Raising a lower bound with cutting planes, one fixed square at a time: the out-of-plane π electrons of the molecule C=C=C=C[SiH3] with its C1–C2 bond stretched to 1.45 Å

The molecule C₄H₆Si (SMILES C=C=C=C[SiH3], with its heavy atoms numbered from the left), with its C1–C2 bond stretched from 1.31 to 1.45 Å. Bond lengths in Å: C3–C4 1.31. We keep 4 electrons in 4 localized RHF/6-31G orbitals, and freeze the other 40. Filled in the mean field: 1 = π(C3–C4), 2 = π(C1–C2). Empty: 3 = π*(C1–C2), 4 = π*(C3–C4).

Let a_p and b_p remove an up and a down electron from orbital p, and E_pq = a_p†a_q + b_p†b_q. Then H = Σ h_pq E_pq + ½ Σ (pq|rs) (E_pq E_rs − δ_qr E_ps) is defined by these rounded integrals, with h_pq = h_qp and (pq|rs) = (qp|rs) = (rs|pq). Any others are set to zero. That can drop small repulsion integrals. With that and the rounding, this H is only a model of the active space. Energies are in millihartree.
h11 = −1272, h22 = −1213, h33 = −950, h44 = −935, h12 = −100, h13 = 10, h14 = −87, h23 = 96, h24 = −23, h34 = 71
(11|11) = 435, (11|22) = 220, (11|33) = 235, (11|44) = 452, (22|22) = 418, (22|33) = 438, (22|44) = 237, (33|33) = 479, (33|44) = 254, (44|44) = 494
(12|12) = 15, (13|13) = 24, (14|14) = 129, (23|23) = 132, (24|24) = 26, (34|34) = 19
(11|12) = 12, (11|13) = 50, (11|23) = −48, (11|24) = 52, (11|34) = 16, (22|12) = 13, (22|13) = −46, (22|14) = 44, (22|23) = −3, (22|24) = −48, (22|34) = 14, (33|12) = 17, (33|13) = −50, (33|14) = 49, (33|23) = −12, (33|24) = −50, (33|34) = 20, (44|12) = 16, (44|13) = 51, (44|14) = 9, (44|23) = −53, (44|24) = 55, (44|34) = 21
(12|13) = −2, (12|14) = 32, (12|23) = −31, (12|24) = 2, (12|34) = 15, (13|14) = −10, (13|23) = −4, (13|24) = 22, (14|23) = −8, (14|24) = −4, (14|34) = 32, (23|24) = −11, (23|34) = −35

E₀ is the lowest energy of this finite-basis H for N↑ = 2 up and N↓ = 2 down electrons. Write u_p = a_p†a_p and d_p = b_p†b_p for the occupations. ⟨H⟩ is linear in the moments, the expectation values of normal-ordered products, which make up the reduced density matrices (RDMs). As H is real, we can take the state to be real, so that a product and its adjoint have the same moment. We also average every state over exchanging up and down, so that ⟨d1⟩ = ⟨u1⟩ and so on. Minimizing ⟨H⟩ over all values of the moments that meet a chosen set of necessary conditions is a semidefinite program, and gives a lower bound (the variational 2-RDM method, or bootstrap).

The N-representability conditions that we impose are:
- Sum rules: ⟨(N↑ − 2)X⟩ = ⟨(N↓ − 2)X⟩ = 0, where X is 1, a_p†a_q or b_p†b_q.
- The square O†O has ⟨O†O⟩ ≥ 0 for every real combination O of the operators in a chosen basis, so that their moment matrix ⟨A†B⟩ is positive semidefinite. It has a block for each way of changing N↑ and N↓, up to exchanging them: a†a (with b†b and 1), a†b, aa, ba, a†a†, a†b†, a and a†. Complete blocks give the P (pair), Q (hole pair) and G (particle–hole) conditions.

For a cubic operator O, the three-body terms cancel in the anticommutator {O†, O} = O†O + OO†, which we take as its square. So ⟨{O†, O}⟩ ≥ 0 is one more condition on the same moments (Erdahl). Cubic operators in the basis get blocks of their own, with entries ⟨{A†, B}⟩. The blocks are a†aa (with b†ba) and b†aa, which if complete give the T2 condition, and aaa and baa, which give T1.

This H is small enough to diagonalize, so we do that first. To make a trial state, we take the main kets of the exact lowest state, and optimize and round their amplitudes. This trial state, which we don't normalize, gives an upper bound. In its kets, pq creates the singlet pair a_p†b_q† + a_q†b_p†, and pp creates a_p†b_p†.
ψ = 500|11 22⟩ − 115|11 33⟩ − 90|22 44⟩ − 39|13 24⟩ + 31|11 34⟩ + 24|22 34⟩ − 20|12 33⟩ + 19|33 44⟩ − 17|12 44⟩ − 17|14 23⟩ − 14|11 44⟩ − 12|22 33⟩ + 4|11 24⟩ − 4|13 22⟩ − 3|13 44⟩ + 3|24 33⟩
Its energy is U ≈ −3330.353, and its correlation energy, counted from its first ket, is 63. The orbitals hold 1.91, 1.87, 0.13 and 0.09 electrons. By the gap we mean U minus the lower bound, and by a gain or loss a rise or fall of the lower bound. We also use E₀ to judge our progress and decide when to stop.

We start with every linear and quadratic operator in the basis. The bound is then −3332.358.

Instead of enlarging the basis, we now add cutting planes: single conditions ⟨{O†, O}⟩ ≥ 0, in which O has up to 6 terms with fixed coefficients. The most violated cut on a few operators is the lowest eigenvector of their moment matrix at the minimizer. We also try 1 − θ times that matrix plus θ times the trial state's, which favours an O that nearly annihilates ψ. The eigenvectors are scaled and rounded to integers.

If the square averages to −v at the minimizer and to s in ψ, then moving the minimizer a fraction v/(v + s) of the way to ψ satisfies the cut. So its gain has the ceiling gap × v/(v + s). At each step we search the cubic operators for small sets that give a violated cut, and shortlist up to ten by cheap estimates that use ψ. We make their cuts for θ = 0, 0.5, 0.8 and 0.95, and discard any that the minimizer satisfies. We try the rest by solving again, and keep the best. Those that we show or work through are picked afterwards: the winner, and a random sample that favours cuts from the same set. Choices are made before rounding, and ties or very near ties are broken arbitrarily. Gains, losses and computed bounds follow from the rounded gaps, so a very small gain or loss shows as zero. Moments, matrix entries, weights and other diagnostics are each rounded from unrounded values, so they can disagree in the last digits, or show as zero when small. Numbers are computed in floating point unless they are called proved. Proved bounds are rounded outwards, and the windows between them come from the printed numbers, as do percentages. By the minimizer we mean the optimal moments, taken near their analytic centre if they aren't unique.

The dual solution is a certificate: it writes ⟨H⟩ as the bound plus nonnegative terms, such as weighted squares. A term's slack is its value in ψ, so the slacks add up to the gap and show where the bound, or ψ, falls short. In a tight certificate, an operator's square can therefore have a large weight only if the operator nearly annihilates ψ. A certificate's split into squares isn't unique, so squares that we quote in different places can come from different splits.

Step 1. The gap is 2.005. We try 13 cuts, and show 5.
Terms with most slack, taking at most one from each block: the square of b4a1 + b1a4 + 0.69 b3a2 + 0.69 b2a3 + … with weight 71 has 0.32; the square of u3 + d3 + 0.98 u2 − 1.96 + … with weight 132 has 0.29.
The minimizer has ⟨a1†b3†b4a2⟩ = −0.0341 (−0.0320 in ψ; coefficient 60 in ⟨H⟩, counting every term with this moment) and ⟨a1†a4†a3a2⟩ = −0.0091 (−0.0072 in ψ; coefficient −28 in ⟨H⟩). For A = b1†a4a1, B = b1†a3a2 and C = b2†a3a1,
⟨{A†, A}⟩ = ⟨u1⟩ + ⟨u1u4⟩ − ⟨u1d1⟩ − ⟨u1d4⟩ = 0.0124
⟨{A†, B}⟩ = ⟨a1†a4†a3a2⟩ = −0.0091, ⟨{B†, B}⟩ = ⟨u1⟩ − ⟨u1d2⟩ − ⟨u1d3⟩ + ⟨u2u3⟩ = 0.0064
⟨{A†, C}⟩ = −⟨a1†b3†b4a2⟩ = 0.0341, ⟨{B†, C}⟩ = −⟨a1†b1†b2a2⟩ = −0.018, ⟨{C†, C}⟩ = ⟨u2⟩ + ⟨u1u3⟩ − ⟨u1d2⟩ − ⟨u2d3⟩ = 0.082
In ψ, these entries are 0.01336; −0.0072, 0.0068; 0.0320, −0.0147, 0.0813.
θ | O | ⟨{O†, O}⟩ | in ψ | ceiling | gain
0 | 3A + B − C | −0.023 | 0.0025 | 1.81 | 0.252
0.8 | 8 b1†b2a1 + 7 a3†a4a1 + 3 a4†a3a1 + 3 b2†b1a1 | −0.34 | 0.13 | 1.45 | 0.159
0.5 | 5 b1†a4a1 + 3 b1†a3a2 − 3 b2†a4a2 − 2 b2†a3a1 | −0.12 | 0.010 | 1.85 | 0.212
0.5 | 5 b2†a3a2 − 2 b1†a4a2 | −0.043 | 0.019 | 1.39 | 0.119
0 | 3 b1a3a2 + b1a4a1 + b2a4a2 | −0.023 | 0.0025 | 1.81 | 0.252
We keep the square of 3 b1†a4a1 + b1†a3a2 − b2†a3a1. Since b1†a3a2 puts an electron into the nearly full π(C3–C4), and its adjoint puts an electron into the nearly full π(C1–C2), both nearly annihilate ψ, and its square averages to only 0.0068 there.

Step 2. The gap is 1.753. We try 27 cuts, and show 5.
Slack in each block or other part of the certificate, leaving out any that rounds to zero: a†a 0.69, a†b 0.23, aa 0.05, ba 0.48, a†a† 0.05, a†b† 0.21, cuts 0.04.
The minimizer has ⟨a1†b4†b3a2⟩ = −0.0068 (−0.0052 in ψ; coefficient 60 in ⟨H⟩). For A = b1†a3a2 and B = b2†a4a2,
⟨{A†, A}⟩ = ⟨u1⟩ − ⟨u1d2⟩ − ⟨u1d3⟩ + ⟨u2u3⟩ = 0.0064
⟨{A†, B}⟩ = −⟨a1†b4†b3a2⟩ = 0.00685, ⟨{B†, B}⟩ = ⟨u2⟩ + ⟨u2u4⟩ − ⟨u2d2⟩ − ⟨u2d4⟩ = 0.00453
In ψ, these entries are 0.00676; 0.00523, 0.00451.
θ | O | ⟨{O†, O}⟩ | in ψ | ceiling | gain
0 | A − B | −0.0028 | 0.00081 | 1.36 | 0.067
0.5 | 4B − 3A | −0.034 | 0.0075 | 1.44 | 0.070
0.5 | 19 b4†a4a3 + 16 b2†a3a2 − 10 b1†a4a2 + 8 b4†a3a2 + 4 b3†a4a2 − b2†a4a3 | −1.8 | 0.21 | 1.57 | 0.179
0 | b3†a4a1 − b4†a4a2 | −0.0029 | 0.00081 | 1.37 | 0.074
0.5 | 19 b4a2a1 + 16 b2a4a1 + 10 b1a3a1 + 8 b4a4a1 − 4 b3a3a1 − b2a2a1 | −1.8 | 0.21 | 1.57 | 0.179
We keep the square of 19 b4†a4a3 + 16 b2†a3a2 − 10 b1†a4a2 + 8 b4†a3a2 + 4 b3†a4a2 − b2†a4a3. Since b4†a3a2 takes an electron from the nearly empty π*(C1–C2), and its adjoint takes an electron from the nearly empty π*(C3–C4), both nearly annihilate ψ, and its square averages to only 0.0037 there.

Step 3. The gap is 1.574. We try 17 cuts, and show 5.
The minimizer has ⟨a1†a4†a3a2⟩ = −0.0101 (−0.0072 in ψ; coefficient −28 in ⟨H⟩) and ⟨a1†b4†b3a2⟩ = −0.0067 (−0.0052 in ψ; coefficient 60 in ⟨H⟩). For A = b2†a4a1, B = b1†a3a1, C = b2†a3a2 and D = b4†a4a3,
⟨{A†, A}⟩ = ⟨u2⟩ + ⟨u1u4⟩ − ⟨u1d2⟩ − ⟨u2d4⟩ = 0.0070
⟨{A†, B}⟩ = −⟨a1†b4†b3a2⟩ = 0.0067, ⟨{B†, B}⟩ = ⟨u1⟩ + ⟨u1u3⟩ − ⟨u1d1⟩ − ⟨u1d3⟩ = 0.0044
⟨{A†, C}⟩ = ⟨a1†a4†a3a2⟩ = −0.0101, ⟨{B†, C}⟩ = −⟨a1†b2†b1a2⟩ = −0.0069, ⟨{C†, C}⟩ = ⟨u2⟩ + ⟨u2u3⟩ − ⟨u2d2⟩ − ⟨u2d3⟩ = 0.0143
⟨{A†, D}⟩ = −⟨a1†b4†b2a3⟩ = −0.0027, ⟨{B†, D}⟩ = ⟨a1†b4†b1a4⟩ = −0.0033, ⟨{C†, D}⟩ = ⟨a2†b4†b2a4⟩ = 0.0073, ⟨{D†, D}⟩ = ⟨u4⟩ + ⟨u3u4⟩ − ⟨u3d4⟩ − ⟨u4d4⟩ = 0.0046
In ψ, these entries are 0.006765; 0.00523, 0.0045; −0.00717, −0.00717, 0.01336; −0.001945, −0.00266, 0.00619, 0.00353.
θ | O | ⟨{O†, O}⟩ | in ψ | ceiling | gain
0 | 3A − 2B + 2C − 2D | −0.043 | 0.0075 | 1.34 | 0.237
0.5 | 4A − 3B − 3D + 2C | −0.072 | 0.0043 | 1.49 | 0.270
0.8 | 2B − 2A + 2D − C | −0.022 | 0.0002 | 1.56 | 0.247
0.8 | 2 b1†a3a2 − 2 b2†a4a2 + 2 b3†a4a3 + b1†a4a1 | −0.021 | 0.0002 | 1.56 | 0.203
0.95 | 2 b4a2a1 − 2 b2a3a2 − 2 b1a4a2 − b2a4a1 | −0.022 | 0.0002 | 1.56 | 0.247
We keep the square of 4 b2†a4a1 − 3 b1†a3a1 − 3 b4†a4a3 + 2 b2†a3a2.

Step 4. The gap is 1.304. We try 19 cuts, and show 5.
Slack by part: a†a 0.61, a†b 0.18, ba 0.22, a†b† 0.18, cuts 0.11.
Terms with most slack: the square of u3 + d3 + 0.91 u2 − 1.83 + … with weight 158 has 0.21; the square of a1†b4 + 0.53 a2†b3 + 0.27 a2†b4 + 0.22 a3†b3 + … with weight 104 has 0.15.
The minimizer has ⟨a1†b4†b3a2⟩ = −0.0069 (−0.0052 in ψ; coefficient 60 in ⟨H⟩) and ⟨a1†b2†b1a2⟩ = 0.0082 (0.0072 in ψ; coefficient 30 in ⟨H⟩). For A = b2†a4a2, B = b1†a3a2 and C = b1†a4a1,
⟨{A†, A}⟩ = ⟨u2⟩ + ⟨u2u4⟩ − ⟨u2d2⟩ − ⟨u2d4⟩ = 0.0044
⟨{A†, B}⟩ = −⟨a1†b4†b3a2⟩ = 0.0069, ⟨{B†, B}⟩ = ⟨u1⟩ − ⟨u1d2⟩ − ⟨u1d3⟩ + ⟨u2u3⟩ = 0.0071
⟨{A†, C}⟩ = −⟨a1†b2†b1a2⟩ = −0.0082, ⟨{B†, C}⟩ = ⟨a1†a4†a3a2⟩ = −0.0077, ⟨{C†, C}⟩ = ⟨u1⟩ + ⟨u1u4⟩ − ⟨u1d1⟩ − ⟨u1d4⟩ = 0.011
In ψ, these entries are 0.0045; 0.00523, 0.00676; −0.00717, −0.0072, 0.0134.
θ | O | ⟨{O†, O}⟩ | in ψ | ceiling | gain
0 | 4A − 2B + C | −0.035 | 0.0002 | 1.30 | 0.050
0.95 | 13A − 6B + 4C | −0.38 | 0.002 | 1.30 | 0.057
0.5 | 5 b2†a4a2 − 3 b1†a3a1 + 2 b1†a4a1 − 2 b1†a3a2 + 2 b2†a4a1 | −0.10 | 0.006 | 1.23 | 0.143
0.8 | 8 b2a3a1 + 4 b1a4a1 − 3 b1a4a2 − 2 b1a3a2 − 2 b2a3a2 | −0.19 | 0.004 | 1.28 | 0.097
0.95 | 4 b4a4a1 + 3 b3a4a2 | −0.031 | 0.0022 | 1.22 | 0.022
We keep the square of 5 b2†a4a2 − 3 b1†a3a1 + 2 b1†a4a1 − 2 b1†a3a2 + 2 b2†a4a1.

Step 5. The gap is 1.161. We try 22 cuts, and show 9.
The minimizer has ⟨u3d3⟩ = 0.0551 (0.0517 in ψ). For A = b3†a3a2, B = b4†a4a1, C = b3†a4a2, D = b4†a3a1, F = b4†a4a3 and G = b2†a4a3,
⟨{A†, A}⟩ = ⟨u3⟩ + ⟨u2u3⟩ − ⟨u2d3⟩ − ⟨u3d3⟩ = 0.01400
⟨{A†, B}⟩ = 0, ⟨{B†, B}⟩ = ⟨u4⟩ + ⟨u1u4⟩ − ⟨u1d4⟩ − ⟨u4d4⟩ = 0.0144
⟨{A†, C}⟩ = ⟨u2a3†a4⟩ − ⟨d3a3†a4⟩ = 0.00434, ⟨{B†, C}⟩ = −⟨a1†b3†b4a2⟩ = 0.03086, ⟨{C†, C}⟩ = ⟨u3⟩ + ⟨u2u4⟩ − ⟨u2d3⟩ − ⟨u3d4⟩ = 0.0785
⟨{A†, D}⟩ = −⟨a1†b3†b4a2⟩ = 0.03086, ⟨{B†, D}⟩ = ⟨u1a3†a4⟩ − ⟨d4a3†a4⟩ = −0.00685, ⟨{C†, D}⟩ = 0, ⟨{D†, D}⟩ = ⟨u4⟩ + ⟨u1u3⟩ − ⟨u1d4⟩ − ⟨u3d4⟩ = 0.0785
⟨{A†, F}⟩ = ⟨a2†b4†b3a4⟩ = −0.00067, ⟨{B†, F}⟩ = ⟨u4a1†a3⟩ − ⟨d4a1†a3⟩ = 0.0002, ⟨{C†, F}⟩ = −⟨a2†b4†b3a3⟩ = −0.0002, ⟨{D†, F}⟩ = −⟨u3a1†a4⟩ + ⟨d4a1†a4⟩ = 0.0005, ⟨{F†, F}⟩ = ⟨u4⟩ + ⟨u3u4⟩ − ⟨u3d4⟩ − ⟨u4d4⟩ = 0.0044
⟨{A†, G}⟩ = ⟨a2†b2†b4a3⟩ = 0.0492, ⟨{B†, G}⟩ = −⟨a1†b2†b4a3⟩ = 0.0692, ⟨{C†, G}⟩ = −⟨a2†b2†b3a3⟩ = 0.2157, ⟨{D†, G}⟩ = ⟨a1†b2†b4a4⟩ = 0.0286, ⟨{F†, G}⟩ = ⟨a2†a4⟩ − ⟨d3a2†a4⟩ − ⟨d4a2†a4⟩ = 0.007, ⟨{G†, G}⟩ = ⟨u2⟩ − ⟨u2d3⟩ − ⟨u2d4⟩ + ⟨u3u4⟩ = 0.891
In ψ, these entries are 0.01637; 0, 0.01637; 0.00541, 0.03202, 0.0783; 0.03202, −0.00541, 0, 0.0783; 0.0007, 0.00006, 0.0007, 0.00046, 0.0035; 0.0535, 0.0721, 0.2106, 0.0289, 0.007, 0.8905.
θ | O | ⟨{O†, O}⟩ | in ψ | ceiling | gain
0 | 8A − 5B + 4C − 3D + 2F − G | −0.23 | 0.038 | 1.00 | 0.143
0.5 | 17A − 9B + 8C − 7D + 3F − 2G | −0.93 | 0.083 | 1.07 | 0.157
0.8 | 10A − 5B + 4C − 4D − G + F | −0.29 | 0.019 | 1.09 | 0.153
0.95 | 37A − 17B + 15C − 15D − 4G + F | −3.5 | 0.17 | 1.11 | 0.132
0.95 | 18 b4†a4a1 − 12 b4†a3a2 − 11 b3†a3a1 − 10 b3†a4a2 + 9 b4†a3a1 + 3 b1†a4a3 | −1.7 | 0.03 | 1.14 | 0.099
0.95 | 37 b3†a3a2 − 17 b4†a4a1 + 15 b3†a4a2 − 15 b4†a3a1 − 4 b2†a4a3 | −3.4 | 0.17 | 1.11 | 0.122
0.95 | 18 b4a3a2 − 12 b4a4a1 + 11 b3a4a2 + 10 b3a3a1 − 9 b4a4a2 + 3 b1a2a1 | −1.7 | 0.03 | 1.14 | 0.099
0.8 | 10 b3a4a1 − 5 b4a3a2 − 4 b3a3a1 + 4 b4a4a2 − b2a2a1 + b4a2a1 | −0.29 | 0.019 | 1.09 | 0.153
0.8 | 10 b3a4a1 − 5 b4a3a2 − 4 b3a3a1 + 4 b4a4a2 − b2a2a1 | −0.25 | 0.014 | 1.10 | 0.124
We keep the square of 17 b3†a3a2 − 9 b4†a4a1 + 8 b3†a4a2 − 7 b4†a3a1 + 3 b4†a4a3 − 2 b2†a4a3. To see why b3†a4a2 and b2†a4a3 go together, note that (b3†a4a2)†|11 33⟩ = −(b2†a4a3)†|11 22⟩. These kets have amplitudes −115 and 500 in ψ, so they cancel in the adjoint of b3†a4a2 − 0.23 b2†a4a3. Its square averages to 0.029 in ψ, against 0.078 for b3†a4a2 alone.

Step 6. The gap is 1.004. We try 28 cuts, and show 8.
The minimizer has ⟨a1†a3⟩ = −0.013 (−0.009 in ψ; coefficient 40 in ⟨H⟩) and ⟨a1†a4⟩ = 0.006 (0.000 in ψ; coefficient −348 in ⟨H⟩). For A = b1†a3a1, B = b1†a2a1, C = b2†a3a2, D = b3†a3a1, F = b4†a3a1 and G = b1†a4a3,
⟨{A†, A}⟩ = ⟨u1⟩ + ⟨u1u3⟩ − ⟨u1d1⟩ − ⟨u1d3⟩ = 0.0048
⟨{A†, B}⟩ = ⟨u1a2†a3⟩ − ⟨d1a2†a3⟩ = −0.00149, ⟨{B†, B}⟩ = ⟨u1⟩ + ⟨u1u2⟩ − ⟨u1d1⟩ − ⟨u1d2⟩ = 0.00350
⟨{A†, C}⟩ = −⟨a1†b2†b1a2⟩ = −0.0075, ⟨{B†, C}⟩ = ⟨a1†b2†b1a3⟩ = 0.00013, ⟨{C†, C}⟩ = ⟨u2⟩ + ⟨u2u3⟩ − ⟨u2d2⟩ − ⟨u2d3⟩ = 0.0123
⟨{A†, D}⟩ = ⟨a1†a3⟩ − ⟨d1a1†a3⟩ − ⟨d3a1†a3⟩ = −0.0003, ⟨{B†, D}⟩ = −⟨a1†b3†b2a3⟩ = 0.0001, ⟨{C†, D}⟩ = −⟨a1†b2†b3a2⟩ = −0.0008, ⟨{D†, D}⟩ = ⟨u3⟩ + ⟨u1u3⟩ − ⟨u1d3⟩ − ⟨u3d3⟩ = 0.0077
⟨{A†, F}⟩ = ⟨a1†a4⟩ − ⟨d1a1†a4⟩ − ⟨d3a1†a4⟩ = 0.0003, ⟨{B†, F}⟩ = −⟨a1†b3†b2a4⟩ = 0.0162, ⟨{C†, F}⟩ = −⟨a1†b2†b4a2⟩ = 0.0002, ⟨{D†, F}⟩ = ⟨a3†a4⟩ − ⟨d1a3†a4⟩ − ⟨d3a3†a4⟩ = 0.0059, ⟨{F†, F}⟩ = ⟨u4⟩ + ⟨u1u3⟩ − ⟨u1d4⟩ − ⟨u3d4⟩ = 0.0798
⟨{A†, G}⟩ = ⟨d1a1†a4⟩ − ⟨u3a1†a4⟩ = 0.0089, ⟨{B†, G}⟩ = ⟨a1†a2†a4a3⟩ = −0.040, ⟨{C†, G}⟩ = ⟨a1†b2†b4a2⟩ = 0.000, ⟨{D†, G}⟩ = ⟨a1†b1†b4a3⟩ = 0.037, ⟨{F†, G}⟩ = ⟨a1†b1†b4a4⟩ = −0.173, ⟨{G†, G}⟩ = ⟨u1⟩ − ⟨u1d3⟩ − ⟨u1d4⟩ + ⟨u3u4⟩ = 0.89
In ψ, these entries are 0.0045; −0.000466, 0.00353; −0.00717, 0.00047, 0.0134; 0, 0.00055, −0.00006, 0.0075; 0, 0.01604, 0.00046, 0.0052, 0.0783; 0.0005, −0.0407, −0.0005, 0.0406, −0.168, 0.89.
θ | O | ⟨{O†, O}⟩ | in ψ | ceiling | gain
0 | 13A + 12B + 7C + 7D − 5F − G | −0.67 | 0.26 | 0.72 | 0.031
0.5 | 22B + 20A + 11C + 8D − 7F − G | −1.7 | 0.37 | 0.82 | 0.033
0.8 | 9B + 6A + 3C − 2F + D | −0.15 | 0.012 | 0.93 | 0.020
0.95 | 40B + 20A + 10C − 7F + D | −1.9 | 0.32 | 0.86 | 0.012
0.5 | 7 b1†a2a1 + 4 b1†a3a1 − 3 b3†a4a1 + 2 b2†a3a2 − 2 b4†a3a1 | −0.13 | 0.014 | 0.91 | 0.046
0.8 | 9 b1a4a3 − 6 b1a4a2 + 3 b2a4a1 + 2 b4a4a2 − b3a4a2 | −0.15 | 0.012 | 0.93 | 0.020
0.8 | 8 b4a2a1 − 6 b2a4a1 − 4 b2a3a2 + b3a2a1 | −0.10 | 0.003 | 0.97 | 0.020
0.95 | 12 b1a4a3 − 4 b1a4a2 − 3 b3a3a2 + 3 b4a4a2 + 2 b2a4a1 | −0.22 | 0.011 | 0.96 | 0.036
We keep the square of 7 b1†a2a1 + 4 b1†a3a1 − 3 b3†a4a1 + 2 b2†a3a2 − 2 b4†a3a1.

Step 7. The gap is 0.958. We try 26 cuts, and show 7.
Terms with most slack: the square of u3 + d3 + 0.91 u2 − 1.84 + … with weight 149 has 0.18; the square of a1†b4 + 0.51 a2†b3 + 0.42 a1†b3 + 0.31 a3†b3 + … with weight 121 has 0.13.
The minimizer has ⟨a1†a3⟩ = −0.014 (−0.009 in ψ; coefficient 40 in ⟨H⟩) and ⟨u3⟩ = 0.0671 (0.0655 in ψ). For A = b3a2a1, B = b3a3a2, C = b4a3a1 and D = b2a4a2,
⟨{A†, A}⟩ = 1 − ⟨u1⟩ − ⟨u2⟩ − ⟨u3⟩ + ⟨u1u2⟩ + ⟨u1d3⟩ + ⟨u2d3⟩ = 0.00333
⟨{A†, B}⟩ = ⟨a1†a3⟩ − ⟨u2a1†a3⟩ − ⟨d3a1†a3⟩ = −0.00177, ⟨{B†, B}⟩ = 1 − ⟨u2⟩ − 2⟨u3⟩ + ⟨u2u3⟩ + ⟨u2d3⟩ + ⟨u3d3⟩ = 0.0041
⟨{A†, C}⟩ = ⟨a2†b3†b4a3⟩ = 0.00015, ⟨{B†, C}⟩ = ⟨a1†b4†b3a2⟩ = −0.00557, ⟨{C†, C}⟩ = 1 − ⟨u1⟩ − ⟨u3⟩ − ⟨u4⟩ + ⟨u1u3⟩ + ⟨u1d4⟩ + ⟨u3d4⟩ = 0.0076
⟨{A†, D}⟩ = −⟨a1†b3†b2a4⟩ = 0.0156, ⟨{B†, D}⟩ = ⟨a2†b4†b3a3⟩ = −0.0011, ⟨{C†, D}⟩ = 0, ⟨{D†, D}⟩ = 1 − 2⟨u2⟩ − ⟨u4⟩ + ⟨u2u4⟩ + ⟨u2d2⟩ + ⟨u2d4⟩ = 0.083
In ψ, these entries are 0.00353; −0.00010, 0.00375; 0.00006, −0.00523, 0.00752; 0.01604, −0.0007, 0, 0.081.
θ | O | ⟨{O†, O}⟩ | in ψ | ceiling | gain
0 | 5A + 5B + 3C − D | −0.059 | 0.017 | 0.74 | 0.020
0.5 | 6B + 5A + 4C − D | −0.075 | 0.018 | 0.77 | 0.022
0.8 | 9B + 6C + 5A − D | −0.12 | 0.026 | 0.79 | 0.019
0.8 | 17 b1†a3a1 − 12 b4†a3a2 − 5 b4†a4a1 + 3 b1†a4a2 − 2 b2†a3a1 + b3†a2a1 | −0.57 | 0.073 | 0.85 | 0.043
0.95 | 40 b3†a4a3 − 19 b1†a4a1 + 15 b2†a3a1 + 2 b3†a4a1 + 2 b4†a3a1 + b1†a4a3 | −0.64 | 0.42 | 0.58 | 0.002
0.5 | 6 b3†a4a1 + 5 b3†a4a3 − 4 b4†a4a2 + b2†a3a1 | −0.075 | 0.018 | 0.77 | 0.022
0 | 20 b3a2a1 + 15 b3a3a2 − 13 b1a3a2 − 8 b2a4a2 − 4 b4a4a2 + b1a2a1 | −1.0 | 0.77 | 0.54 | 0.028
We keep the square of 17 b1†a3a1 − 12 b4†a3a2 − 5 b4†a4a1 + 3 b1†a4a2 − 2 b2†a3a1 + b3†a2a1.

Step 8. The gap is 0.915. We try 18 cuts, and show 6.
The minimizer has ⟨d3a1†a3⟩ = 0.0014 (−0.0007 in ψ; coefficient −200 in ⟨H⟩) and ⟨u3d3⟩ = 0.0539 (0.0517 in ψ). For A = b3†a4a1, B = b3†a4a3, C = b4†a4a2 and D = b2†a3a1,
⟨{A†, A}⟩ = ⟨u3⟩ + ⟨u1u4⟩ − ⟨u1d3⟩ − ⟨u3d4⟩ = 0.00411
⟨{A†, B}⟩ = ⟨u4a1†a3⟩ − ⟨d3a1†a3⟩ = −0.00151, ⟨{B†, B}⟩ = ⟨u3⟩ + ⟨u3u4⟩ − ⟨u3d3⟩ − ⟨u3d4⟩ = 0.00246
⟨{A†, C}⟩ = −⟨a1†b4†b3a2⟩ = 0.006215, ⟨{B†, C}⟩ = −⟨a2†b3†b4a3⟩ = −0.00029, ⟨{C†, C}⟩ = ⟨u4⟩ + ⟨u2u4⟩ − ⟨u2d4⟩ − ⟨u4d4⟩ = 0.00773
⟨{A†, D}⟩ = −⟨a2†b4†b3a3⟩ = 0.0008, ⟨{B†, D}⟩ = ⟨a1†b3†b2a4⟩ = −0.01523, ⟨{C†, D}⟩ = 0, ⟨{D†, D}⟩ = ⟨u2⟩ + ⟨u1u3⟩ − ⟨u1d2⟩ − ⟨u2d3⟩ = 0.083
In ψ, these entries are 0.00375; −0.0001, 0.00353; 0.005228, −0.00006, 0.00752; 0.0007, −0.01604, 0, 0.081.
θ | O | ⟨{O†, O}⟩ | in ψ | ceiling | gain
0 | 5A + 5B − 3C + D | −0.081 | 0.017 | 0.76 | 0.041
0.8 | 9A − 6C + 5B + D | −0.17 | 0.026 | 0.79 | 0.041
0.95 | 7A − 5C | −0.040 | 0.0058 | 0.80 | 0.012
0 | 11 b4a2a1 + 8 b3a4a1 + 3 b4a4a2 + 2 b1a3a1 − 2 b3a3a1 − b2a2a1 | −0.19 | 0.064 | 0.68 | 0.020
0.8 | 7 b3a3a2 + 5 b4a3a1 + b3a2a1 | −0.056 | 0.0085 | 0.79 | 0.021
0.95 | 7 b3a3a2 + 5 b4a3a1 | −0.040 | 0.0058 | 0.80 | 0.012
We keep the square of 9 b3†a4a1 − 6 b4†a4a2 + 5 b3†a4a3 + b2†a3a1.

Step 9. The gap is 0.874. We try 20 cuts, and show 7.
The minimizer has ⟨a2†b4†b3a4⟩ = −0.0010 (0.0007 in ψ; coefficient 0 in ⟨H⟩) and ⟨u4d4⟩ = 0.0346 (0.0329 in ψ). For A = b4†a4a3, B = b3†a3a2, C = b2†a3a2, D = b4†a4a2, F = b2†a4a1 and G = b4†a3a1,
⟨{A†, A}⟩ = ⟨u4⟩ + ⟨u3u4⟩ − ⟨u3d4⟩ − ⟨u4d4⟩ = 0.00328
⟨{A†, B}⟩ = ⟨a2†b4†b3a4⟩ = −0.00102, ⟨{B†, B}⟩ = ⟨u3⟩ + ⟨u2u3⟩ − ⟨u2d3⟩ − ⟨u3d3⟩ = 0.01647
⟨{A†, C}⟩ = ⟨a2†b4†b2a4⟩ = 0.00569, ⟨{B†, C}⟩ = ⟨a2†a3⟩ − ⟨d2a2†a3⟩ − ⟨d3a2†a3⟩ = 0.00131, ⟨{C†, C}⟩ = ⟨u2⟩ + ⟨u2u3⟩ − ⟨u2d2⟩ − ⟨u2d3⟩ = 0.01357
⟨{A†, D}⟩ = ⟨u4a2†a3⟩ − ⟨d4a2†a3⟩ = −0.00046, ⟨{B†, D}⟩ = −⟨a3†b4†b3a4⟩ = −0.01024, ⟨{C†, D}⟩ = −⟨a2†b4†b3a4⟩ = 0.00102, ⟨{D†, D}⟩ = ⟨u4⟩ + ⟨u2u4⟩ − ⟨u2d4⟩ − ⟨u4d4⟩ = 0.00787
⟨{A†, F}⟩ = −⟨a1†b4†b2a3⟩ = −0.00168, ⟨{B†, F}⟩ = 0, ⟨{C†, F}⟩ = ⟨a1†a4†a3a2⟩ = −0.0079, ⟨{D†, F}⟩ = −⟨a1†b4†b2a2⟩ = −0.00123, ⟨{F†, F}⟩ = ⟨u2⟩ + ⟨u1u4⟩ − ⟨u1d2⟩ − ⟨u2d4⟩ = 0.00715
⟨{A†, G}⟩ = −⟨u3a1†a4⟩ + ⟨d4a1†a4⟩ = −0.0002, ⟨{B†, G}⟩ = −⟨a1†b3†b4a2⟩ = 0.0318, ⟨{C†, G}⟩ = −⟨a1†b2†b4a2⟩ = 0, ⟨{D†, G}⟩ = ⟨a1†a3†a4a2⟩ = −0.0168, ⟨{F†, G}⟩ = −⟨a2†b3†b4a4⟩ = 0.0004, ⟨{G†, G}⟩ = ⟨u4⟩ + ⟨u1u3⟩ − ⟨u1d4⟩ − ⟨u3d4⟩ = 0.080
In ψ, these entries are 0.00353; 0.000697, 0.016375; 0.006192, 0.001163, 0.01336; −0.000697, −0.010183, −0.000697, 0.00752; −0.001945, 0, −0.00717, −0.0007, 0.00676; 0.00046, 0.03202, 0.00046, −0.01598, 0.00046, 0.0783.
θ | O | ⟨{O†, O}⟩ | in ψ | ceiling | gain
0 | 6A + 5B − 4C + 4D − 2F − G | −0.12 | 0.006 | 0.83 | 0.027
0.8 | 12A + 9B − 8C + 8D − 4F − 2G | −0.44 | 0.007 | 0.86 | 0.027
0.95 | 19A − 13C + 12B + 10D − 7F − 3G | −0.94 | 0.013 | 0.86 | 0.026
0.5 | 11 b3†a3a1 + 5 b1†a4a1 − 3 b4†a3a1 − 2 b2†a3a1 + 2 b3†a4a2 − b1†a4a3 | −0.11 | 0.027 | 0.70 | 0.012
0 | 4 b3†a3a2 + 4 b4†a4a3 + 3 b4†a4a2 − 2 b2†a3a2 − b4†a3a1 | −0.045 | 0.0077 | 0.75 | 0.018
0.95 | 19 b4a2a1 − 13 b2a4a1 + 12 b3a4a1 − 10 b4a3a1 − 7 b2a3a2 + 3 b4a4a2 | −0.94 | 0.013 | 0.86 | 0.026
0.95 | 17 b3a4a1 − 15 b4a3a1 + 9 b4a2a1 − 5 b2a4a1 + 4 b4a4a2 | −0.43 | 0.027 | 0.82 | 0.006
We keep the square of 12 b4†a4a3 + 9 b3†a3a2 − 8 b2†a3a2 + 8 b4†a4a2 − 4 b2†a4a1 − 2 b4†a3a1.

Step 10. The gap is 0.847. We try 19 cuts, and show 6.
The minimizer has ⟨u2a1†a4⟩ = 0.006 (0.000 in ψ; coefficient 168 in ⟨H⟩) and ⟨u2a1†a3⟩ = −0.013 (−0.008 in ψ; coefficient −60 in ⟨H⟩). For A = b2†a4a2, B = b2†a2a1, C = b2†a3a2, D = b3†a4a2, F = b3†a2a1 and G = b4†a2a1,
⟨{A†, A}⟩ = ⟨u2⟩ + ⟨u2u4⟩ − ⟨u2d2⟩ − ⟨u2d4⟩ = 0.00454
⟨{A†, B}⟩ = −⟨u2a1†a4⟩ + ⟨d2a1†a4⟩ = −0.00064, ⟨{B†, B}⟩ = ⟨u2⟩ + ⟨u1u2⟩ − ⟨u1d2⟩ − ⟨u2d2⟩ = 0.00295
⟨{A†, C}⟩ = ⟨u2a3†a4⟩ − ⟨d2a3†a4⟩ = 0.000814, ⟨{B†, C}⟩ = −⟨u2a1†a3⟩ + ⟨d2a1†a3⟩ = 0.00117, ⟨{C†, C}⟩ = ⟨u2⟩ + ⟨u2u3⟩ − ⟨u2d2⟩ − ⟨u2d3⟩ = 0.0133
⟨{A†, D}⟩ = ⟨a2†a3⟩ − ⟨d2a2†a3⟩ − ⟨d4a2†a3⟩ = −0.00044, ⟨{B†, D}⟩ = ⟨a1†b3†b2a4⟩ = −0.01526, ⟨{C†, D}⟩ = −⟨a2†b4†b3a3⟩ = 0.0013, ⟨{D†, D}⟩ = ⟨u3⟩ + ⟨u2u4⟩ − ⟨u2d3⟩ − ⟨u3d4⟩ = 0.0806
⟨{A†, F}⟩ = ⟨a1†b2†b3a4⟩ = −0.0321, ⟨{B†, F}⟩ = ⟨a2†a3⟩ − ⟨d1a2†a3⟩ − ⟨d2a2†a3⟩ = −0.0005, ⟨{C†, F}⟩ = ⟨a1†b2†b3a3⟩ = 0.0341, ⟨{D†, F}⟩ = −⟨u2a1†a4⟩ + ⟨d3a1†a4⟩ = −0.0074, ⟨{F†, F}⟩ = ⟨u3⟩ + ⟨u1u2⟩ − ⟨u1d3⟩ − ⟨u2d3⟩ = 0.89
⟨{A†, G}⟩ = ⟨a1†b2†b4a4⟩ = 0.02894, ⟨{B†, G}⟩ = ⟨a2†a4⟩ − ⟨d1a2†a4⟩ − ⟨d2a2†a4⟩ = −0.0097, ⟨{C†, G}⟩ = ⟨a1†b2†b4a3⟩ = −0.0727, ⟨{D†, G}⟩ = ⟨a1†b3†b4a4⟩ = 0.0015, ⟨{F†, G}⟩ = ⟨a3†a4⟩ − ⟨d1a3†a4⟩ − ⟨d2a3†a4⟩ = 0.001, ⟨{G†, G}⟩ = ⟨u4⟩ + ⟨u1u2⟩ − ⟨u1d4⟩ − ⟨u2d4⟩ = 0.889
In ψ, these entries are 0.00451; −0.000455, 0.00353; 0.00023, 0.00006, 0.01336; 0, −0.01604, 0.0007, 0.0783; −0.0314, 0, 0.0344, −0.0005, 0.89; 0.0289, −0.0070, −0.0721, 0.000, 0, 0.891.
θ | O | ⟨{O†, O}⟩ | in ψ | ceiling | gain
0 | 26A + 23B − 18C + 5D + 2F − 2G | −1.7 | 0.40 | 0.69 | 0.024
0.5 | 35A + 28B − 23C + 6D − 3G + 2F | −2.8 | 0.42 | 0.74 | 0.026
0.8 | 40A + 29B − 24C + 6D − 3G + 2F | −3.1 | 0.47 | 0.74 | 0.025
0.95 | 40A − 24C + 20B + 4D − 3G + 2F | −2.5 | 0.41 | 0.73 | 0.023
0 | 11 b3a2a1 + 10 b4a3a2 + 4 b3a3a1 − 3 b4a4a2 − 2 b2a4a2 + b1a2a1 | −0.23 | 0.032 | 0.74 | 0.023
0.5 | 35 b2a3a1 − 28 b2a4a3 + 23 b2a4a1 + 6 b3a3a1 + 3 b4a4a3 − 2 b3a4a3 | −2.8 | 0.42 | 0.74 | 0.026
We keep the square of 35 b2†a4a2 + 28 b2†a2a1 − 23 b2†a3a2 + 6 b3†a4a2 − 3 b4†a2a1 + 2 b3†a2a1. Note that b2†a3a2|13 24⟩ = b4†a2a1|11 22⟩. These kets have amplitudes −39 and 500 in ψ, so they cancel in b2†a3a2 + 0.078 b4†a2a1. Its square averages to 0.0075 in ψ, against 0.013 for b2†a3a2 alone.

Step 11. The gap is 0.821. We try 20 cuts, and show 8.
The minimizer has ⟨u1a2†a4⟩ = 0.0110 (0.0077 in ψ; coefficient 80 in ⟨H⟩). For A = b1†a2a1, B = b1†a4a1, C = b1†a3a1, D = b2†a2a1, F = b2†a3a1 and G = b4†a3a1,
⟨{A†, A}⟩ = ⟨u1⟩ + ⟨u1u2⟩ − ⟨u1d1⟩ − ⟨u1d2⟩ = 0.00323
⟨{A†, B}⟩ = ⟨u1a2†a4⟩ − ⟨d1a2†a4⟩ = 0.00162, ⟨{B†, B}⟩ = ⟨u1⟩ + ⟨u1u4⟩ − ⟨u1d1⟩ − ⟨u1d4⟩ = 0.0130
⟨{A†, C}⟩ = ⟨u1a2†a3⟩ − ⟨d1a2†a3⟩ = −0.00089, ⟨{B†, C}⟩ = ⟨u1a3†a4⟩ − ⟨d1a3†a4⟩ = 0.0004, ⟨{C†, C}⟩ = ⟨u1⟩ + ⟨u1u3⟩ − ⟨u1d1⟩ − ⟨u1d3⟩ = 0.0052
⟨{A†, D}⟩ = ⟨a1†a2⟩ − ⟨d1a1†a2⟩ − ⟨d2a1†a2⟩ = −0.0007, ⟨{B†, D}⟩ = −⟨a1†b2†b4a2⟩ = 0.0004, ⟨{C†, D}⟩ = −⟨a1†b2†b3a2⟩ = −0.0009, ⟨{D†, D}⟩ = ⟨u2⟩ + ⟨u1u2⟩ − ⟨u1d2⟩ − ⟨u2d2⟩ = 0.0032
⟨{A†, F}⟩ = −⟨a1†b3†b2a2⟩ = 0.00273, ⟨{B†, F}⟩ = −⟨a1†b3†b4a2⟩ = 0.0318, ⟨{C†, F}⟩ = ⟨a1†a2⟩ − ⟨d1a1†a2⟩ − ⟨d3a1†a2⟩ = −0.0032, ⟨{D†, F}⟩ = ⟨u1a2†a3⟩ − ⟨d2a2†a3⟩ = −0.0003, ⟨{F†, F}⟩ = ⟨u2⟩ + ⟨u1u3⟩ − ⟨u1d2⟩ − ⟨u2d3⟩ = 0.0831
⟨{A†, G}⟩ = −⟨a1†b3†b2a4⟩ = 0.01543, ⟨{B†, G}⟩ = −⟨a1†b3†b4a4⟩ = −0.0016, ⟨{C†, G}⟩ = ⟨a1†a4⟩ − ⟨d1a1†a4⟩ − ⟨d3a1†a4⟩ = −0.0006, ⟨{D†, G}⟩ = −⟨a2†b3†b2a4⟩ = −0.0001, ⟨{F†, G}⟩ = ⟨a2†a4⟩ − ⟨d1a2†a4⟩ − ⟨d3a2†a4⟩ = 0.0004, ⟨{G†, G}⟩ = ⟨u4⟩ + ⟨u1u3⟩ − ⟨u1d4⟩ − ⟨u3d4⟩ = 0.0798
In ψ, these entries are 0.00353; 0.00006, 0.01336; −0.000466, −0.000235, 0.0045; 0, 0.00046, −0.00006, 0.00353; 0.00068, 0.03202, −0.00316, 0.0007, 0.0813; 0.01604, −0.00005, 0, 0.00023, 0, 0.0783.
θ | O | ⟨{O†, O}⟩ | in ψ | ceiling | gain
0 | 9A − 8B + 4C + 3D + 3F − 2G | −0.19 | 0.094 | 0.55 | 0.023
0.5 | 10A − 8B + 3C + 3F + 2D − 2G | −0.19 | 0.076 | 0.59 | 0.021
0.8 | 10A − 5B + 2C + 2F − 2G + D | −0.10 | 0.043 | 0.57 | 0.014
0.8 | 8 b3†a4a3 + 4 b4†a4a3 + 3 b1†a3a2 + 2 b2†a3a1 − b1†a4a2 | −0.10 | 0.006 | 0.77 | 0.047
0 | 15 b3†a4a3 + 10 b4†a4a3 + 3 b2†a3a1 − 2 b1†a4a2 | −0.25 | 0.12 | 0.55 | 0.019
0.95 | 16 b3a2a1 + 8 b4a2a1 + 5 b1a4a1 − 4 b2a4a2 + 2 b1a3a1 | −0.40 | 0.017 | 0.79 | 0.047
0.95 | 15 b3a2a1 + 10 b4a2a1 − 3 b2a4a2 + 2 b1a3a1 | −0.25 | 0.12 | 0.55 | 0.019
0.8 | 10 b1a4a3 − 5 b1a3a2 − 2 b1a4a2 − 2 b2a4a2 + 2 b4a4a2 + b2a4a3 | −0.10 | 0.043 | 0.57 | 0.014
We keep the square of 8 b3†a4a3 + 4 b4†a4a3 + 3 b1†a3a2 + 2 b2†a3a1 − b1†a4a2.

Steps 12 to 20, showing only what we keep:
step | gap | θ | O | ⟨{O†, O}⟩ | in ψ | ceiling | gain
12 | 0.774 | 0.8 | 9 b3†a3a2 + 8 b4†a4a2 − 2 b4†a3a1 | −0.19 | 0.013 | 0.72 | 0.017
13 | 0.757 | 0 | 8 b4†a4a1 − 6 b4†a3a2 − 4 b3†a4a2 + 3 b3†a4a3 + 3 b4†a3a1 + b1†a4a3 | −0.12 | 0.037 | 0.58 | 0.028
14 | 0.729 | 0 | 5 b1†a4a1 + 4 b1†a3a2 − 4 b2†a4a2 − 4 b3†a4a1 − 2 b2†a3a1 + 2 b4†a4a2 | −0.078 | 0.022 | 0.57 | 0.039
15 | 0.690 | 0 | 5 b1†a2a1 − 5 b1†a4a1 + 2 b1†a3a1 + 2 b2†a3a1 − b4†a3a1 | −0.055 | 0.023 | 0.49 | 0.017
16 | 0.673 | 0.5 | 11 b4†a3a2 + 9 b4†a4a1 + 8 b2†a3a2 − 3 b1†a4a2 − 2 b3†a4a2 | −0.19 | 0.045 | 0.54 | 0.018
17 | 0.655 | 0 | 34 b2†a4a1 − 16 b1†a3a2 − 11 b2†a3a1 + 6 b1†a4a2 + 6 b3†a3a1 + 4 b3†a2a1 | −0.48 | 0.33 | 0.39 | 0.012
18 | 0.643 | 0 | 40 b1†a3a1 + 33 b1†a2a1 + 30 b1†a3a2 − 6 b4†a3a1 − 3 b4†a2a1 + 2 b3†a2a1 | −1.7 | 0.66 | 0.46 | 0.010
19 | 0.633 | 0.5 | 29 b3†a3a2 − 15 b4†a4a1 + 12 b3†a4a2 − 12 b4†a3a1 + 5 b2†a4a2 − 3 b2†a4a3 | −0.35 | 0.14 | 0.45 | 0.012
20 | 0.621 | 0.5 | 28 b3†a4a1 + 21 b2†a2a1 − 9 b1†a4a1 + 4 b4†a3a1 + 3 b2†a3a1 + 2 b2†a4a3 | −0.52 | 0.18 | 0.46 | 0.012

With 20 cuts, the bound is −3330.962 and the gap is 0.609. We stop here to keep the program small. These are the cuts' weights in the final certificate, and what each is now worth:
step | gain when added | weight now | loss if removed now
1 | 0.252 | 0 | 0.000
2 | 0.179 | 0.14 | 0.116
3 | 0.270 | 4.5 | 0.063
4 | 0.143 | 4.1 | 0.218
5 | 0.157 | 0 | 0.000
6 | 0.046 | 0.26 | 0.002
7 | 0.043 | 0.28 | 0.114
8 | 0.041 | 0.11 | 0.001
9 | 0.027 | 0.25 | 0.088
10 | 0.026 | 0.013 | 0.016
11 | 0.047 | 1.7 | 0.136
12 | 0.017 | 0.032 | 0.001
13 | 0.028 | 0.86 | 0.088
14 | 0.039 | 1.4 | 0.075
15 | 0.017 | 0.66 | 0.014
16 | 0.018 | 0.22 | 0.020
17 | 0.012 | 0.059 | 0.014
18 | 0.010 | 0.017 | 0.023
19 | 0.012 | 0.039 | 0.009
20 | 0.012 | 0.047 | 0.012
Putting the cuts' terms into the basis instead (24 more operators), so that the solver can choose the coefficients, leaves a gap of 0.063.

For comparison, we can always take the most violated cut that we find, with θ = 0. That gives these cuts and gaps: 8 b1†b2a1 + 7 a3†a4a1 + 3 a4†a3a1 + 3 b2†b1a1 → 1.846; 10 b3†a3a2 − 7 b4†a4a1 + 5 b3†a4a2 − 4 b4†a3a1 − b2†a4a3 → 1.730; 3 b1†a3a1 − 3 b2†a4a1 − 3 b2†a3a2 + b1†a4a2 → 1.554; 3 b3†a4a3 − 2 b1†a3a1 − 2 b2†a3a2 + 2 b2†a4a2 + 2 b4†a4a3 + b2†a3a1 → 1.423; 4 b2†a3a2 + 3 b1†a3a1 + 3 b3†a4a1 − 3 b4†a4a2 − b1†a4a2 → 1.359; 19 b4†a4a3 − 18 b2†a4a1 − 8 b1†a4a2 − b3†a2a1 → 1.251; 8 b3†a3a1 − 5 b4†a4a1 + 3 b3†a4a2 − 3 b4†a3a1 − b1†a4a3 → 1.225; 4 b1†a2a1 + 4 b2†a2a1 + b2†a4a2 + b3†a3a1 + b3†a4a2 − b4†a3a1 → 1.149; 5 b1†a3a1 + 4 b1†a2a1 − 3 b1†a4a1 + 2 b2†a3a2 + b2†a3a1 − b4†a3a1 → 1.108; 11 b3†a3a1 + 11 b4†a4a1 + 10 b1†a4a1 − 7 b4†a4a2 − 4 b2†a3a1 − b2†a4a3 → 1.065. After as many cuts, the search above had 0.821.

Completing every cubic block would leave a gap of 0.026.

The sum-of-squares certificate for the conditions that we chose, rounded to rational numbers and verified in exact arithmetic, proves E₀ ≥ −3330.962.

With the trial state, we have proved −3330.962 ≤ E₀ ≤ −3330.353, a window of 0.609, or 1.0% of ψ's correlation energy. Our earlier diagonalization gave E₀ ≈ −3330.379, so the lower bound is off by 0.583 and the upper by 0.026.